The best shape of cluster for the Hubbard model on the square lattice of plaquettes at n = 1

Spin-½ electrons move on an infinite two-dimensional lattice with sites A, B, C and D in each cell. Each cell's bonds, with the far end's cell offset in brackets, are of two types:
  α (in plaquettes): A–B, A–C, B–D, C–D, with t = 1
  β (between plaquettes): B–A(1,0), D–C(1,0), C–A(0,1), D–B(0,1), with t = 0.5
Each site has four bonds.

  H = −Σ_bonds t T_ij + Σ_sites (U/2) q_i²,

with T_ij = Σ_σ (c†_iσ c_jσ + h.c.) and q_i = n_i − 1. Here U = 2. There is n = 1 electron per site, and e is the ground-state energy per site.

Which of these clusters of seven sites gives the highest lower bound on e? Sites are named by position, so B10 is site B of cell (1,0).
  (a) B02 B11 C11 D11 A12 C20 A21
  (b) B00 C00 D00 A01 C10 D10 B11
  (c) A00 B00 D00 B01 A10 B10 A11
  (d) A00 B00 A01 B01 A10 C10 A11
  (e) A00 B00 C00 A01 B01 C01 A11
  (f) A01 B01 A10 C10 A11 B11 C11
  (g) A00 B00 C00 D00 A01 B01 A10
  (h) A00 B00 C00 D00 A01 B01 C10
  (i) A00 B00 C00 D00 A01 B01 C01

Bounds are rounded outwards (lower ones down, upper ones up), and a tiny safety margin can shift even round values. Gaps come from the printed numbers.

Averaging a ground state over the lattice's symmetries keeps its energy and gives equivalent terms equal means. All sites are equivalent. So if a cluster operator h has the same total coefficient, for each type of term, as one cell of H, then 4e = ⟨h⟩, which is at least the lowest level λ of h over all sectors of particle number and Sᶻ. Particle–hole symmetry makes a chemical potential unnecessary. A cluster's means refer to the lowest state of h, or to a mixture if there are several. A cell has four α bonds and four β bonds, so with the sites numbered as listed, equal weights are:
cluster | bonds | shape | weight of a bond (α, β) | of a site
(a) | α 24 34, β 15 27 35 67 | path | 2, 1 | 4/7
(b) | α 13 23 56, β 24 35 67 | tree | 4/3, 4/3 | 4/7
(c) | α 12 23 56, β 25 34 47 | tree | 4/3, 4/3 | 4/7
(d) | α 12 34 56, β 25 47 67 | path | 4/3, 4/3 | 4/7
(e) | α 12 13 45 46, β 34 57 | tree | 1, 2 | 4/7
(f) | α 12 34 56 57, β 25 45 | tree | 1, 2 | 4/7
(g) | α 12 13 24 34 56, β 27 35 46 | two 4-rings, one dangling site | 4/5, 4/3 | 4/7
(h) | α 12 13 24 34 56, β 35 46 47 | two 4-rings, one dangling site | 4/5, 4/3 | 4/7
(i) | α 12 13 24 34 56 57, β 35 46 | two 4-rings, one dangling site | 2/3, 2 | 4/7

Upper bounds come from trial states. Uncorrelated sites, filled at random so as to minimize just the on-site terms, have energy 0. A Hartree–Fock state (local spins up to 0.26, hardly any net spin) gives e ≤ −0.8068. Separate strips holding 7/8 of the bonds, in matrix-product states of bond dimension 120, give e ≤ −0.7984. A gap is the distance from a lower bound to −0.8068, relative to the energy 0.8068 gained over the uncorrelated sites.

N lists the particle numbers in one optimal mixture, with uncertified probabilities.
cluster | equal weights | optimized weights | gap | N | seconds
(a) | −1.6286 | −1.5246 | 89% | 6 (0.097), 7 (0.806), 8 (0.097) | 1
(b) | −1.5866 | −1.3028 | 61% | 5 (0.04), 6 (0.02), 7 (0.87), 8 (0.03), 9 (0.03), others (0.01) | 4
(c) | −1.6498 | −1.3028 | 61% | 5 (0.115), 7 (0.824), 9 (0.060), others (0.001) | 5
(d) | −1.7751 | −1.7056 | 111% | 6 (0.133), 7 (0.745), 8 (0.115), others (0.007) | 4
(e) | −1.5443 | −1.3028 | 61% | 7 (0.76), 8 (0.23), others (0.01) | 5
(f) | −1.4895 | −1.1584 | 44% | 6 (0.03), 7 (0.93), 8 (0.03), others (0.01) | 2
(g) | −1.1808 | −1.0873 | 35% | 6 (0.077), 7 (0.847), 8 (0.076) | 2
(h) | −1.1906 | −1.0720 | 33% | 7 | 2
(i) | −1.2432 | −1.0845 | 34% | 6 (0.07), 7 (0.86), 8 (0.07) | 2

Cluster (h) is best after optimization, while with equal weights (g) is best. Here a cluster with more bonds always gives the better optimized bound. Reweighting helps (c) most, by 0.3470.

The weights of (d) round to
  h = −0.82 T_12 − 3.18 T_56 − 1.16 T_25 − 0.84 T_67 + 0.18 q_1² + 0.67 q_2² + 1.63 q_5² + 1.53 q_6² − 0.01 q_7².
With 0, 1, 2, … electrons the lowest levels are about 4.00, −0.99, −4.78, −5.98, −6.822, −6.822, −6.822, −6.822, −6.822, −6.822, −6.822, −5.98, −4.78, −0.99, 4.00. The proved minimum gives e ≥ −6.8222/4 ≥ −1.7056.

The weights of (i) round to
  h = −0.35 T_12 − 0.51 T_13 − 0.53 T_24 − 1.41 T_34 − 0.95 T_56 − 0.25 T_57 − 1.1 T_35 − 0.9 T_46 + 0.2 q_1² + 0.15 q_2² + 1.07 q_3² + 1.2 q_4² + 0.99 q_5² + 0.44 q_6² − 0.05 q_7².
The levels are about 4.00, 0.71, −2.12, −3.05, −3.80, −4.11, −4.342, −4.337, −4.342, −4.11, −3.80, −3.05, −2.12, 0.71, 4.00. The proved minimum gives e ≥ −4.3416/4 = −1.0854. A separate certificate, not shown, has less rounded coefficients, and its own minimum over all particle numbers gives −1.0845.

For (h), h is the sum over rows of the coefficient times the average of the operators.
operators | equal share | mean at equal shares (uncertified) | optimized coefficient, rounded
T_ij on α bonds, total −4:
  T_12 | 1/5 | 1.17 | −0.48
  T_13 | 1/5 | 1.20 | −0.55
  T_24 | 1/5 | 0.91 | −1.11
  T_34 | 1/5 | 0.41 | −1.51
  T_56 | 1/5 | 1.43 | −0.35
T_ij on β bonds, total −2:
  T_35 | 1/3 | 0.95 | −0.42
  T_46 | 1/3 | 0.75 | −0.97
  T_47 | 1/3 | 1.43 | −0.61
q_i², total 4:
  q_1² | 1/7 | 0.38 | 0.38
  q_2² | 1/7 | 0.34 | 0.3
  q_3² | 1/7 | 0.35 | 0.64
  q_4² | 1/7 | 0.40 | 2.18
  q_5² | 1/7 | 0.38 | 0.27
  q_6² | 1/7 | 0.36 | 0.24
  q_7² | 1/7 | 0.29 | −0.01
The levels are about 4.00, 0.27, −2.29, −2.98, −3.54, −3.94, −4.250, −4.288, −4.250, −3.94, −3.54, −2.98, −2.29, 0.27, 4.00. The proved minimum gives e ≥ −4.2881/4 ≥ −1.0721. A separate certificate with less rounded coefficients gives −1.0720. Equal weights let ⟨T_56⟩ exceed ⟨T_34⟩ by 1.02, and the optimum brings both to about 0.96.

The gap 0.2652 of (h) splits among the terms of H by the difference of their uncertified means:
term | coefficient per site | mean in the bound | in the best trial state | part of the gap
T_ij on α bonds | −1 | 0.9608 | 0.9100 | 0.051
T_ij on β bonds | −0.5 | 0.9520 | 0.5171 | 0.217
q_i² | 1 | 0.3648 | 0.3617 | −0.003

Two shapes can share H, each adding its own λ. Pairing (h) with (a), (b), (c), (d), (e), (f), (g) or (i) gains nothing at this precision.

Result: −1.0720 ≤ e ≤ −0.8068, a gap of 33%. The lower bound comes from the separate certificate for cluster (h).

With U set to zero, the optimized bounds become (a) −1.9785, (b) −1.7321, (c) −1.7321, (d) −2.1548, (e) −1.7321, (f) −1.5812, (g) −1.5001, (h) −1.5001 and (i) −1.5001, so now (g), (h) and (i) tie for best.